Sums of squares for the gap of a qutrit chain with a matrix-product ground state

On an infinite chain with the states |0⟩, |1⟩, |2⟩, Ω has amplitudes ⋯A(s₁)A(s₂)⋯, where
A(0) = [[2,1], [−2,0]]
A(1) = [[2,−1], [0,3]]
A(2) = [[2,1], [0,0]]
In H = Σhᵢ, each h projects 2 adjacent sites on the kernel of their density matrix in Ω. Bound the bulk gap Δ.

All bounds are rounded outwards (lower ones down, upper ones up). The percentage width comes from the printed bounds, as does the factor after “at least”, which is rounded down.

The entries of A(s₁)A(s₂) give the 2-site states that occur in Ω:
(1,1): 2|00⟩ + 4|01⟩ + 4|02⟩ + 6|10⟩ + 4|11⟩ + 4|12⟩ + 2|20⟩ + 4|21⟩ + 4|22⟩
(1,2): 2|00⟩ + |01⟩ + 2|02⟩ + 2|10⟩ − 5|11⟩ + 2|12⟩ + 2|20⟩ + |21⟩ + 2|22⟩
(2,1): −4|00⟩ − 4|01⟩ − 4|02⟩ − 6|10⟩
(2,2): −2|00⟩ + 2|01⟩ − 2|02⟩ + 9|11⟩
They span 4 of 9 dimensions. Products of length 2 span all 2×2 matrices and 3 sites have exactly 4 zero-energy states. So on any longer stretch those differ only by their end indices, and Ω is the infinite chain's only one. The range of h is the orthogonal complement, spanned by these vectors:
|12⟩ − |22⟩
|00⟩ − |02⟩ + |12⟩ − |20⟩
|00⟩ − |02⟩ − |12⟩ + |20⟩ + 2|21⟩ − |22⟩
|00⟩ + 3|01⟩ + 2|02⟩ − 4|10⟩ − |20⟩ + |21⟩
4|00⟩ − 3|01⟩ + 2|02⟩ − 2|10⟩ + 2|11⟩ + |12⟩ + 2|20⟩ − 3|21⟩ + |22⟩

The transfer map E(X) = ΣA(s)XA(s)ᵀ is [[12,2,2,3], [−4,6,−2,−3], [−4,−2,6,−3], [4,0,0,9]] on X₁₁,X₁₂,X₂₁,X₂₂. From (x − 5)(x − 8)²(x − 12) = 0 its top eigenvalue is λ = 12, with left eigenvector L = [[4,1], [1,2]] and right R = [[3,−3], [−3,4]]. The next in modulus is 8, so the correlation length is 2.47.

One site has density matrix [[14,22,5], [22,62,13], [5,13,8]]/84. A single mode Σₓe^(ikx)(Oₓ − ⟨O⟩)Ω is orthogonal to Ω, so Δ is at most its energy f/S, where f and S are the Fourier sums over all x of ⟨O₀†HOₓ⟩ and of the connected Cₓ = ⟨O₀†Oₓ⟩. Cₓ and S come from unrounded values:
O | ⟨O⟩ | C₀, C₁, C₂ | f | k | S | Δ ≤
|0⟩⟨0| | 1/6 | 5/36, −1/126, −1/189 | 0.16433 − 0.10198 cos k | 0 | 23/252 | 0.684
|0⟩⟨1| | 11/42 | 0.670, 377/7056, 337/9408 | 0.653 − 0.402 cos k | 0 | 0.992 | 0.254
|0⟩⟨2| | 5/84 | 647/7056, 17/7056, 29/10584 | 0.104 − 0.0630 cos k | 0 | 0.118 | 0.348
|1⟩⟨0| | 11/42 | 173/1764, 377/7056, 337/9408 | 0.05844 − 0.005371 cos k | 0 | 0.4207 | 0.127
|1⟩⟨1| | 31/42 | 341/1764, 10/441, 0.0141 | 0.1877 − 0.1016 cos k | 0 | 0.3187 | 0.271
|1⟩⟨2| | 13/84 | 503/7056, 37/2352, 25/2646 | 0.0667 − 0.0286 cos k | 0 | 0.155 | 0.246
|2⟩⟨0| | 5/84 | 0.163, 17/7056, 29/10584 | 0.1805 − 0.1124 cos k | 0 | 0.1892 | 0.360
|2⟩⟨1| | 13/84 | 0.714, 37/2352, 25/2646 | 0.8214 − 0.4936 cos k | 0 | 0.7978 | 0.411
|2⟩⟨2| | 2/21 | 38/441, 10/441, 13/882 | 0.07632 − 0.03417 cos k | 0 | 674/3087 | 0.194
Optimizing a plane wave of one tensor B that replaces the A's on 1, 2, 3, 4, 5 sites (8, 24, 72, 216, 648 parameters, 2 s) gives Δ ≤ 0.0716, 0.0713, 0.0712, 0.0712, 0.0712 at k = 0.

Lower bounds. Let εₘ be the least nonzero level of m consecutive terms with open ends. Terms more than 1 apart commute, so their products are ≥ 0, and ‖h‖ ≤ 1. Squaring the block and adding its translates, as Knabe did, then gives Δ ≥ (mεₘ − 1)/(m − 1), which no length below makes positive. Gosset and Mozgunov's weights j(m + 1 − j) on the terms give (25/21)(ε₄ − 1/5) at m = 4. More flexibly, a semidefinite program makes Σᵢⱼhᵢhⱼ/(m − |i − j|) − γΣhᵢ/m + Y⊗1 − 1⊗Y ≥ 0 on the block, where Y acts on the excited states of m − 1 terms, within each class of strings that they connect. Over all translates Y cancels and only distant products are missing, so H² ≥ γH and Δ ≥ γ.
m | largest matrix | εₘ ≥ | Gosset–Mozgunov | unknowns in Y | γ | seconds
2 | 27 | 0.4745 | none | 15 | fails (≈ −0.018) | 0.01
3 | 81 | 0.2967 | none | 276 | 0.0458 | 0.2
4 | 243 | 0.2087 | 0.0103 | 3003 | 0.0555 | 9

What mattered at m = 3. Each version of that inequality is limited by a worst block state (uncertified), whose products at distance 0, 1, … add up to about the best γ, in units of its energy. With Y = 0 it has 25, 50, 25% of its energy on successive terms, whereas Y forces equal shares.
version | products by distance | γ
Y = 0 | 1.000, −1.055, 0.003 | none
no products beyond distance 1 | 1.0000, −0.9759 | 0.0241
full | 1.0000, −0.9592, 0.0050 | 0.0458

So 0.0555 ≤ Δ ≤ 0.0712, a width of 22% of the upper bound. The level ε₄ exceeds Δ by a factor of at least 2.9. A ring of 9 sites has gap 0.0673 (uncertified).